4-state Potts model on the checkerboard lattice, with J₁, J₂, J₂′ and J₃

The infinite checkerboard lattice consists of the integer points (x, y) with x + y odd, with metric R² = x² + y². Only symmetries that also keep the grid of points with x and y both even count. Each site has one of 4 colours s, and H = Σ J δ(sᵢ, sⱼ), counting each pair once, with couplings labelled by symmetry class.

class | R² | example | pairs per site
1 | 2 | (1,0) to (0,1) | 2
2 | 4 | (−1,0) to (1,0) | 1
2′ | 4 | (0,1) to (2,1) | 1
3 | 8 | (−1,0) to (1,2) | 2

Bound the ground-state energy per site, E₀, for (J₁, J₂, J₂′, J₃) = (−8, 3, 2, 2), (−6, 3, 1, 2), (−10, 8, 5, 1), (−6, 3, −3, 2) and (−10, 2, −1, −1).

With spatial averages P = ⟨δ(sᵢ, sⱼ)⟩, the energy per site is E = 2J₁P₁ + J₂P₂ + J₂′P₂′ + 2J₃P₃. An inequality that holds in every state of a small cluster can be averaged over all the cluster's symmetry images. That makes it a linear constraint on these moments in any configuration, periodic or not. Below, a, b, c, … are the values on a cluster's sites, in order, and brackets give the classes of their pairs. Each step adds a constraint that the last optimum violates, and minimizes E again. The steps were picked from a wider search, with the final certificate known.

For (−8, 3, 2, 2), E = −16P₁ + 3P₂ + 2P₂′ + 4P₃. Term by term, E ≥ −16 at the moments (P₁, P₂, P₂′, P₃) = (1, 0, 0, 0).
On the straight row a (0,−1), b (1,0), c (2,1) [ab, bc in class 1; ac in 3], weights 1, −1, 1 give ⟨Σ N²⟩ = 3 − 4P₁ + 2P₃ ≥ 1, or L₁ = 1 − 2P₁ + P₃ ≥ 0. Here N is the total weight of the sites of one colour, and 4 integers with a given sum have the least Σ N² when as equal as possible. It was −1 at the last optimum; now linear programming gives E ≥ −12 at (1, 0, 0, 1).
On the right triangle a (−1,0), b (1,0), c (0,1) [ac, bc in 1; ab in 2], weights 1, 1, −1 give ⟨Σ N²⟩ = 3 − 4P₁ + 2P₂ ≥ 1, or L₂ = 1 − 2P₁ + P₂ ≥ 0. It was −1; now E ≥ −9 at (1, 1, 0, 1).
On (1,0), (0,1), (2,1) [ab, ac in 1; bc in 2′], weights −1, 1, 1 give ⟨Σ N²⟩ = 3 − 4P₁ + 2P₂′ ≥ 1, or L₃ = 1 − 2P₁ + P₂′ ≥ 0. It was −1; now E ≥ −8 at (1/2, 0, 0, 0).
On a (−1,0), b (1,0), c (0,1), d (1,2) [ac, bc, cd in 1; ab in 2; bd in 2′; ad in 3], weights 1, 1, −1, 1 give ⟨Σ N²⟩ = 4 − 6P₁ + 2P₂ + 2P₂′ + 2P₃ ≥ 1+1, or L₄ = 1 − 3P₁ + P₂ + P₂′ + P₃ ≥ 0. It was −1/2; now E ≥ −23/3 at (2/3, 1/3, 1/3, 1/3).
On the centred square a (0,−1), b (2,−1), c (1,0), d (0,1), e (2,1) [ac, bc, cd, ce in 1; ad, be in 2; ab, de in 2′; ae, bd in 3], weights 1, 1, −2, 1, 1 give ⟨Σ N²⟩ = 8 − 16P₁ + 4P₂ + 4P₂′ + 4P₃ ≥ 1+1, or L₅ = 3 − 8P₁ + 2P₂ + 2P₂′ + 2P₃ ≥ 0. It was −1/3; now E ≥ −15/2 at (3/4, 1/2, 1/2, 1/2).
The certificate is E + 15/2 = 3L₁ + 2L₂ + L₃ + (1/2)L₅, in which no term is negative. From above, a search of periodic cells suggests colour 1 where x − y ≡ 1, 3 mod 8; otherwise colour 2 (8-site cell). Per cell 12 of 16, 4 of 8, 4 of 8 and 8 of 16 pairs are alike, which matches the optimum, so E₀ = −15/2.
Relative to the ordering energy (a uniformly random configuration’s energy minus this one’s), −7/4 + 15/2 = 23/4, the gap went 148%, 78%, 26%, 8.7%, 2.9%, 0, and dropping one constraint reopens it to 26% (L₁), 17% (L₂), 8.7% (L₃) or 2.9% (L₅). For general couplings the multipliers are −J₁ − J₂ − J₂′ on L₁, −J₁ − J₂′ − 2J₃ on L₂, −J₁ − J₂ − 2J₃ on L₃ and (J₁ + J₂ + J₂′ + 2J₃)/2 on L₅. Varying J₂′ alone, the proof holds for 1 ≤ J₂′ ≤ 4. Below 1 the structure is beaten by colour 1 everywhere, with moments (1, 1, 1, 1).

For (−6, 3, 1, 2), E = −12P₁ + 3P₂ + P₂′ + 4P₃. With L₁ to L₅, E ≥ −11/2 at (1/2, 0, 1/2, 0).
The certificate is E + 11/2 = 3L₁ + L₂ + (1/2)L₅ + P₂. Take colour 1 at (1,0), (0,1), (2,1), (1,2); colour 2 at (0,−1), (−1,0), (3,2), (2,3); colour 3 at (1,−2), (−2,1), (1,4), (0,5); otherwise colour 4, with periods (4,4), (4,−4) (16-site 2√2×2√2 cell). Per cell 16 of 32, 0 of 16, 8 of 16 and 0 of 32 pairs are alike, which matches the optimum, so E₀ = −11/2.
Relative to the ordering energy, −1 + 11/2 = 9/2, dropping one constraint reopens the gap to 22% (L₁) or 11% (L₂). Dropping just L₅ costs nothing. The simpler choice of colour 1 at (1,0), (0,1), (2,1), (1,2); colour 2 at (0,−1), (3,0), (1,4), (0,5); otherwise colour 3, with periods (4,0), (2,6) (12-site cell) has moments (1/2, 0, 3/4, 0), so the certificate's nonzero term is L₅ = 1/2, and it lies (1/2)·(1/2) = 1/4 above the lower bound.

For (−10, 8, 5, 1), E = −20P₁ + 8P₂ + 5P₂′ + 2P₃. With L₁ to L₅, E ≥ −9 at (1/2, 0, 0, 1/2).
The certificate is E + 9 = 6L₂ + L₅ + 3P₂′. Take colour 1 where x − y ≡ 0 mod 3; colour 2 for 1; otherwise colour 3 (6-site cell). Per cell 6 of 12, 0 of 6, 0 of 6 and 6 of 12 pairs are alike, which matches the optimum, so E₀ = −9.
Relative to the ordering energy, −5/4 + 9 = 31/4, dropping one constraint reopens the gap to 19% (L₂). Dropping just L₅ costs nothing. For general couplings the multipliers are J₂ − 2J₃ on L₂, −J₁ − J₂ − 2J₃ on L₃, J₃ on L₅ and J₁ + J₂ + J₂′ on P₂′. Varying J₂′ alone, the proof holds for J₂′ ≥ 2. Below 2 the structure is beaten by colour 1 at (1,0), (0,1), (2,1), (1,2); colour 2 at (0,−1), (−1,0), (3,2), (2,3); colour 3 at (1,−2), (−2,1), (1,4), (0,5); otherwise colour 4, with periods (4,4), (4,−4) (16-site 2√2×2√2 cell), with moments (1/2, 0, 1/2, 0).

For (−6, 3, −3, 2), E = −12P₁ + 3P₂ − 3P₂′ + 4P₃. With L₁ to L₅, E ≥ −9 at (1/2, 0, 1, 0).
The certificate is E + 9 = 4L₁ + 2L₂ + P₂ + 3(1 − P₂′). Take colour 1 at (1,0), (0,1), (2,1), (1,2); otherwise colour 2, with periods (4,0), (0,4) (8-site 2×2 cell). Per cell 8 of 16, 0 of 8, 8 of 8 and 0 of 16 pairs are alike, which matches the optimum, so E₀ = −9.
Relative to the ordering energy, −2 + 9 = 7, dropping one constraint reopens the gap to 21% (L₁) or 14% (L₂). As P₃ = L₁ − L₂ + P₂, and P₃ ≥ 0 always, any configuration within ε of E₀ has 0 ≤ P₃ ≤ ε.

For (−10, 2, −1, −1), E = −20P₁ + 2P₂ − P₂′ − 2P₃. With L₁ to L₅, E ≥ −21 at (1, 1, 1, 1).
The certificate is E + 21 = 2L₂ + 16(1 − P₁) + (1 − P₂′) + 2(1 − P₃). Take colour 1 everywhere. Per cell 4 of 4, 2 of 2, 2 of 2 and 4 of 4 pairs are alike, which matches the optimum, so E₀ = −21.
Relative to the ordering energy, −21/4 + 21 = 63/4, dropping one constraint reopens the gap to 6.3% (L₂). As P₂ = 1 + L₂ − 2(1 − P₁), and P₂ ≤ 1 always, any configuration within ε of E₀ has 1 − (1/8)ε ≤ P₂ ≤ 1.

The searches whose results were kept took 0.2 s.